An electron in a layer with an electric field and a Neumann wall: Temple and Lehmann bounds

In effective atomic units, H = −½ d²/dz² + 0.02z acts in the 1D continuum region 0 < z < 6, with ψ = 0 at z = 0 and ∂ψ/∂z = 0 at z = 6. The electric force is 0.02, towards the left wall. Enclose E, the lowest level.

Bounds, including intermediate ones, are rounded outwards (lower ones down, upper ones up). Gaps and percentages come from the printed numbers.

If E < ρ ≤ E₂, the second level, then (H − E)(H − ρ) ≥ 0. That gives Temple's E ≥ ⟨H⟩ − variance/(ρ − ⟨H⟩) whenever ⟨H⟩ < ρ. Since 0.02z ≥ 0, and the second level without it is at least 0.3084, E₂ ≥ 0.3084. Rounding down, take ρ = 0.3.

Put z = 6x and write ψ = f(x). On 0 < x < 1,
  Hf = [−25f″ + 216x f]/1800.
The measure is dx, and f needs f(0) = 0 and f′(1) = 0. The first three basis functions are
  f₁ = 2x − x²,  Hf₁ = 1/36 + (6/25)x² − (3/25)x³
  f₂ = 3x² − 2x³,  Hf₂ = −1/12 + (1/6)x + (9/25)x³ − (6/25)x⁴
  f₃ = 4x³ − 3x⁴,  Hf₃ = −(1/3)x + ½x² + (12/25)x⁴ − (9/25)x⁵
i, j | ⟨fᵢ, fⱼ⟩ | ⟨fᵢ, Hfⱼ⟩ | ⟨Hfᵢ, Hfⱼ⟩
1, 1 | 8/15 | 211/3375 | 213377/28350000
1, 2 | 13/30 | 3287/63000 | 33/5000
2, 2 | 13/35 | 107/2100 | 17569/1890000
1, 3 | 38/105 | 563/12600 | 219/35000
2, 3 | 9/28 | 199/4200 | 87953/9450000
3, 3 | 2/7 | 247/5250 | 574289/51975000

Alone, f₁ has ⟨H⟩ = 211/1800 ≈ 0.11722 and variance 3.712e-4. Subtracting 3.712e-4/0.1828 ≈ 0.00203 gives E ≥ 0.11519.
The 2×2 secular equation ε² − 0.501846ε + 0.0449023 ≈ 0 has roots 0.11654 and 0.38532 (rounded up), so E ≤ 0.11654. Lehmann's vector, which maximizes the Temple bound, is near
  f = 6f₁ + f₂ = 12x − 3x² − 2x³,
  Hf = 1/12 + (1/6)x + (36/25)x² − (9/25)x³ − (6/25)x⁴,
with ⟨H⟩ = 10247/86700 ≈ 0.118189 and variance 5.420e-4. Subtracting 5.420e-4/0.1818 ≈ 0.002981 gives E ≥ 0.11520.
The 3×3 secular equation ε³ − 1.51023ε² + 0.545127ε − 0.0445377 ≈ 0 has roots 0.11628, 0.37647 and 1.0175 (rounded up), so E ≤ 0.11628. Lehmann's vector is near
  f = 11f₁ + 3f₂ − 4f₃ = 22x − 2x² − 22x³ + 12x⁴,
  Hf = 1/18 + (11/6)x + (16/25)x² − (6/25)x³ − (66/25)x⁴ + (36/25)x⁵,
with ⟨H⟩ = 21116/181575 ≈ 0.1162935 and variance 1.976e-5. Subtracting 1.976e-5/0.1837 ≈ 0.0001076 gives E ≥ 0.116185.

More polynomials close the gap, which is given relative to Δ = E₂ − E ≈ 0.256:
functions | Ritz upper | Temple with Ritz's vector | Lehmann lower | gap/Δ | seconds
1 | 0.1173 | 0.1151 | 0.1151 | 0.0086 | 0.003
2 | 0.1166 | 0.1139 | 0.1152 | 0.0055 | 0.002
3 | 0.116272 | 0.116120 | 0.116191 | 3.2e-4 | 0.003
4 | 0.11626165 | 0.11626068 | 0.11626111 | 2.1e-6 | 0.004
6 | 0.1162616266 | 0.1162616166 | 0.1162616210 | 2.2e-8 | 0.008

The lower bound that each floor gives, with three functions (the last is min Hψ/ψ for a polynomial with one node):
floor | ρ | Lehmann
potential's minimum | 0.3084 | 0.1161976
local energy | 0.372 | 0.1162603
At ρ = 0.3, raising the lower bound from 0.116191 to 0.1162616210 closes 87% of the 3-function gap.

The lowest level of H + gz is concave in g, with slope ⟨z⟩. Local-energy bounds put it above 0.120230 at g = 0.001, above 0.112279 at g = −0.001 and below 0.116262 at g = 0. The two chords give 3.968 ≤ ⟨z⟩ ≤ 3.983.